O(3) quantum rotors on the simple cubic lattice

Each site of the infinite simple cubic lattice has a unit vector n with 3 components, whose squared angular momentum L² has levels l(l + 1). A site has 6 neighbours.
H = ½ Σ L_i² − (3/2) Σ_⟨ij⟩ n_i·n_j.
Bound the ground-state energy per site, e.

Bounds are rounded outwards (lower ones down, upper ones up). Gaps come from the printed bounds.

Write the coupling as −(9/2)n·γn, where the matrix γ has 1/6 on bonds. Then −1 ≤ γ ≤ 1, and dropping L² gives e ≥ −9/2. Next give each bond the share |γ_ij| of its ends' kinetic energy. Its ground state is rotation invariant, and there it is |γ_ij| times the pendulum L² − 9 cos θ, with cos θ = n_i·n_j, which is tridiagonal on the zonal harmonics C_l, since cos θ C_l = ((l + 1)C_(l+1) + l C_(l−1))/(2l + 1). Its off-diagonal entries are negative, so putting any positive numbers in place of the C_l bounds it by the least ratio of a row's value to its C_l. Successive ratios C_l/C_(l−1) = 0.586, 0.36, 0.235, 0.163, 0.135, 1, 1, … give at least −5.281. The shares add up to ½ per site, so e ≥ −2.641.

Completing a square gives L_i² ≥ div F_i − F_i² for any tangent field F_i. For a matrix B = b(γ), let F_i be the part of (Bn)_i tangent to the sphere, and s = n_i·(Bn)_i. Then L_i² ≥ 2(B_ii − s) + s² − (Bn)_i², and s² − 2s ≥ −1. What is left of H is a quadratic form in unit vectors, which its extreme eigenvalue bounds, so
e ≥ tr b − 1/2 − ½ max(b² + 9γ),
with the trace taken per site and the maximum over −1 ≤ γ ≤ 1. Closed walks give tr γ² = 6/6² = 1/6, tr γ⁴ = 90/6⁴ and tr γ⁶ = 1860/6⁶, while tr γ = tr γ³ = tr γ⁵ = 0.
b = 2.43 − 1.85γ has tr b = 2.43 and b² + 9γ = 5.9049 + 0.009γ + 3.4225γ² ≤ 9.337, so e ≥ −2.739.
b = 2.98 − 1.75γ − 1.06γ² has tr b ≈ 2.80333 and b² + 9γ = 8.8804 − 1.43γ − 3.2551γ² + 3.71γ³ + 1.1236γ⁴ ≤ 9.029, so e ≥ −2.212.
b = 3 − 1.5γ − 0.83γ² − 0.57γ³ has tr b ≈ 2.86167 and b² + 9γ = 9 − 2.73γ² − 0.93γ³ + 2.3989γ⁴ + 0.9462γ⁵ + 0.3249γ⁶ ≤ 9.01, so e ≥ −2.144.
The spherical model's b = √(9 − 9γ) has tr b ≥ 2.9241 by Gauss quadrature, so e ≥ −2.076, which is the spin-wave energy less 1/2.

From above, independent rotors with |ψ|² = exp(κ cos θ) have ⟨cos θ⟩ = m(κ) = coth κ − 1/κ and energy ¼κm − (9/2)m². At κ = 5.4, m = 0.81486 and e ≤ −1.887. The bound from a Jastrow state, |ψ|² = exp(−0.46 × potential energy), is only −0.438.

The table collects the lower bounds, by the degree of b. Gaps to −1.887 are relative to the best trial state's |e|, 1.887.
method | e ≥ | gap | seconds
single bonds | −2.641 | 40% | –
degree 1 | −2.739 | 45% | 0.006
degree 2 | −2.212 | 17% | 0.01
degree 3 | −2.144 | 14% | 0.01
degree 5 | −2.093 | 11% | 0.02
degree 8 | −2.080 | 10% | 0.07
square root | −2.076 | 10% | 0.1
So −2.076 ≤ e ≤ −1.887. Second-order perturbation theory gives −(3 × 9/4)/6 ≈ −1.125, above a trial state. Spin waves give −9/2 + 2.924 ≈ −1.58, above a trial state.
The structure factor S(k) averages to n² = 1 over the zone. For k ≠ 0, reflection positivity caps each component's susceptibility at 1/ε, with ε = 9(1 − γ(k)), and its double commutator with H is 2/3. So S(k) ≤ ½√(6/ε), whose average is at most ½√6 × 0.372. The rest, at least 0.54, must sit at k = 0, which proves long-range order.

With the coupling scaled, and the better lower bound's gap relative to the size of the upper bound:
factor | e ≥ (bonds) | e ≥ (square root) | e ≤ | state | gap
1/8 | −0.0989 | −0.0280 | −0.0163 | Jastrow | 72%
1/4 | −0.342 | −0.163 | −0.056 | product | 191%
1/2 | −1.018 | −0.683 | −0.527 | product | 30%
2 | −6.261 | −5.365 | −5.140 | product | 4.4%
4 | −14.022 | −12.652 | −12.376 | product | 2.2%
16 | −63.81 | −60.81 | −60.37 | product | 0.73%